Charge transfer with three strictly correlated electrons on 8 sites of a simple cubic lattice

A finite lattice model has three electrons, at most one per site. The sites are A (2,0,0), B (0,1,0), C (2,1,0), D (0,1,1), E (4,0,0), F (5,0,0), G (5,1,0), H (6,1,0). The softened Coulomb pair energy 120/√(r² + 1) is rounded to w = 85, 69, 54, 49, 45, 38, 36, 29, 28, 28, 24, 23, 23, 20, 19 at squared distances r² = 1, 2, 4, 5, 6, 9, 10, 16, 17, 18, 25, 26, 27, 36, 37. For 0 ≤ x ≤ 0.8 the mean occupations are ρ = A x, B 0.9 − x, C 0.2, D 0.3, E 0.1 + x, F 0.3, G 0.4, H 0.8 − x. A plan is a mixture of configurations (lists of occupied sites) with these means, and V(x) is the least mean repulsion of any plan.

The pair energies are
   B  C  D  E  F  G  H
A 49 85 45 54 38 36 28
B    54 85 28 23 24 20
C       49 49 36 38 29
D          28 23 23 19
E             85 69 49
F                85 69
G                   85

Lower bounds. For a potential u on the sites, let c be the least of repulsion minus summed u over the 56 configurations. Averaging over a plan gives V(x) ≥ c + Σ u_i ρ_i(x), a line of slope u_A + u_E − u_B − u_H. Each u below is optimal at the stated x, and a configuration that attains c is in brackets.
1. At x = 0, u = (0, 29, 7, 23, 1, 16, 33, 20) has c = 109 − 62 = 47 (ABG) and Σuρ = 68.5 − 48x, so V ≥ 115.5 − 48x.
2. At x = 0.8, u = (42, 4, 39, 0, 67, 46, 32, 3) has c = 131 − 113 = 18 (ABE) and Σuρ = 47.1 + 102x, so V ≥ 65.1 + 102x.
3. Lines 1 and 2 cross at x ≈ 0.34, where u = (28, 5, 31, 0, 40, 51, 50, 26) has c = 110 − 84 = 26 (ABF) and Σuρ = 70.8 + 37x, so V ≥ 96.8 + 37x.
4. Lines 1 and 3 cross at x = 0.22, where u = (21, 5, 27, 0, 29, 44, 46, 26) has c = 109 − 72 = 37 (ABG) and Σuρ = 65.2 + 19x, so V ≥ 102.2 + 19x.
5. Lines 2 and 3 cross at x ≈ 0.49, where u = (38, 4, 34, 0, 51, 55, 53, 29) has c = 110 − 97 = 13 (ABF) and Σuρ = 76.4 + 56x, so V ≥ 89.4 + 56x.
6. Lines 1 and 4 cross at x ≈ 0.20, where u = (0, 28, 6, 23, 1, 16, 33, 20) has c = 109 − 61 = 48 (ABG) and Σuρ = 67.4 − 47x, so V ≥ 115.4 − 47x.
7. Lines 3 and 5 cross at x ≈ 0.39, where u = (32, 4, 34, 0, 45, 52, 50, 26) has c = 110 − 88 = 22 (ABF) and Σuρ = 71.3 + 47x, so V ≥ 93.3 + 47x.
8. Lines 2 and 5 cross at x ≈ 0.53, where u = (42, 4, 38, 0, 55, 34, 32, 4) has c = 131 − 101 = 30 (ABE) and Σuρ = 42.9 + 89x, so V ≥ 72.9 + 89x.
9. Lines 5 and 7 cross at x ≈ 0.43, where u = (35, 4, 34, 0, 48, 55, 53, 29) has c = 110 − 94 = 16 (ABF) and Σuρ = 76.1 + 50x, so V ≥ 92.1 + 50x.

Upper bounds. At both ends, and wherever the highest line changes, a plan attains it:
x = 0: 0.3 BFH + 0.2 BDG + 0.2 BGH + 0.1 BCH + 0.1 BEH + 0.1 CDH costs 0.3·112 + 0.2·132 + 0.2·129 + 0.1·103 + 0.1·97 + 0.1·97 = 115.5.
Lines 1 and 6, x = 0.1: 0.3 BFH + 0.2 BEH + 0.1 ABG + 0.1 BDG + 0.1 BGH + 0.1 CDG + 0.1 CDH costs 0.3·112 + 0.2·97 + 0.1·109 + 0.1·132 + 0.1·129 + 0.1·110 + 0.1·97 = 110.7.
Lines 6 and 4, x = 13.2/66 = 0.2: 0.3 BEH + 0.3 BFH + 0.2 CDG + 0.1 ABG + 0.1 ADG costs 0.3·97 + 0.3·112 + 0.2·110 + 0.1·109 + 0.1·104 = 106.
Lines 4 and 3, x = 5.4/18 = 0.3: 0.4 BEH + 0.3 ADG + 0.1 BCF + 0.1 BFG + 0.1 CFH costs 0.4·97 + 0.3·104 + 0.1·113 + 0.1·132 + 0.1·134 = 107.9.
Lines 3 and 7, x = 3.5/10 = 0.35: 0.3 BEH + 0.25 ADG + 0.15 BEG + 0.15 CFH + 0.1 ABF + 0.05 CDF costs 0.3·97 + 0.25·104 + 0.15·121 + 0.15·134 + 0.1·110 + 0.05·108 = 109.75.
Lines 7 and 9, x = 1.2/3 = 0.4: 0.2 ADG + 0.2 BEG + 0.2 BEH + 0.1 ABF + 0.1 ADF + 0.1 CEH + 0.1 CFH costs 0.2·104 + 0.2·121 + 0.2·97 + 0.1·110 + 0.1·106 + 0.1·127 + 0.1·134 = 112.1.
Lines 9 and 5, x = 2.7/6 = 0.45: 0.25 BEG + 0.2 CEH + 0.15 ADF + 0.15 ADG + 0.1 ABF + 0.1 BEH + 0.05 AFH costs 0.25·121 + 0.2·127 + 0.15·106 + 0.15·104 + 0.1·110 + 0.1·97 + 0.05·135 = 114.6.
Lines 5 and 8, x = 16.5/33 = 0.5: 0.3 BEG + 0.2 ADF + 0.2 CEH + 0.1 ABF + 0.1 ADG + 0.1 AEH costs 0.3·121 + 0.2·106 + 0.2·127 + 0.1·110 + 0.1·104 + 0.1·131 = 117.4.
Lines 8 and 2, x = 7.8/13 = 0.6: 0.3 ADF + 0.2 AEG + 0.2 BEG + 0.2 CEH + 0.1 ABE costs 0.3·106 + 0.2·159 + 0.2·121 + 0.2·127 + 0.1·131 = 126.3.
x = 0.8: 0.4 AEG + 0.2 ADE + 0.2 CEF + 0.1 ABE + 0.1 ADF costs 0.4·159 + 0.2·127 + 0.2·170 + 0.1·131 + 0.1·106 = 146.7.
Mixing neighbouring plans attains it in between, so V is exact throughout. Its greatest sag below its end-to-end chord is 19.4, and relative to that the largest gap was 51% with 2 lines, 9.6% with 3 or 4, 4.8% with 5 to 7 and 0.52% with 8.

At a kink two potentials are optimal, so their difference stops a combination of counts n from fluctuating:
x | slope | in every optimal plan
0.1 | −48 → −47 | n(BC) = 1
0.2 | −47 → 19 | 51n(EF) + 44n(AC) + 36n(G) + 29n(H) = 80, and also n(BD) = 1
0.3 | 19 → 37 | 11n(E) + 7n(AF) + 4n(CG) = 11, and also n(AEF) = 1
0.35 | 37 → 47 | 5n(E) + 4n(A) + 3n(C) + n(F) − n(B) = 4, and also n(ACE) = 1
0.4 | 47 → 50 | n(BCD) = 1
0.45 | 50 → 56 | n(AE) = 1
0.5 | 56 → 89 | 29n(H) + 25n(FG) + 4n(BD) = 29, and also n(BDH) = 1
0.6 | 89 → 102 | 12n(EF) + n(C) − n(H) = 12, and also n(EF) = 1
For any bias b between −47 and 19, V(x) − bx is least at x = 0.2.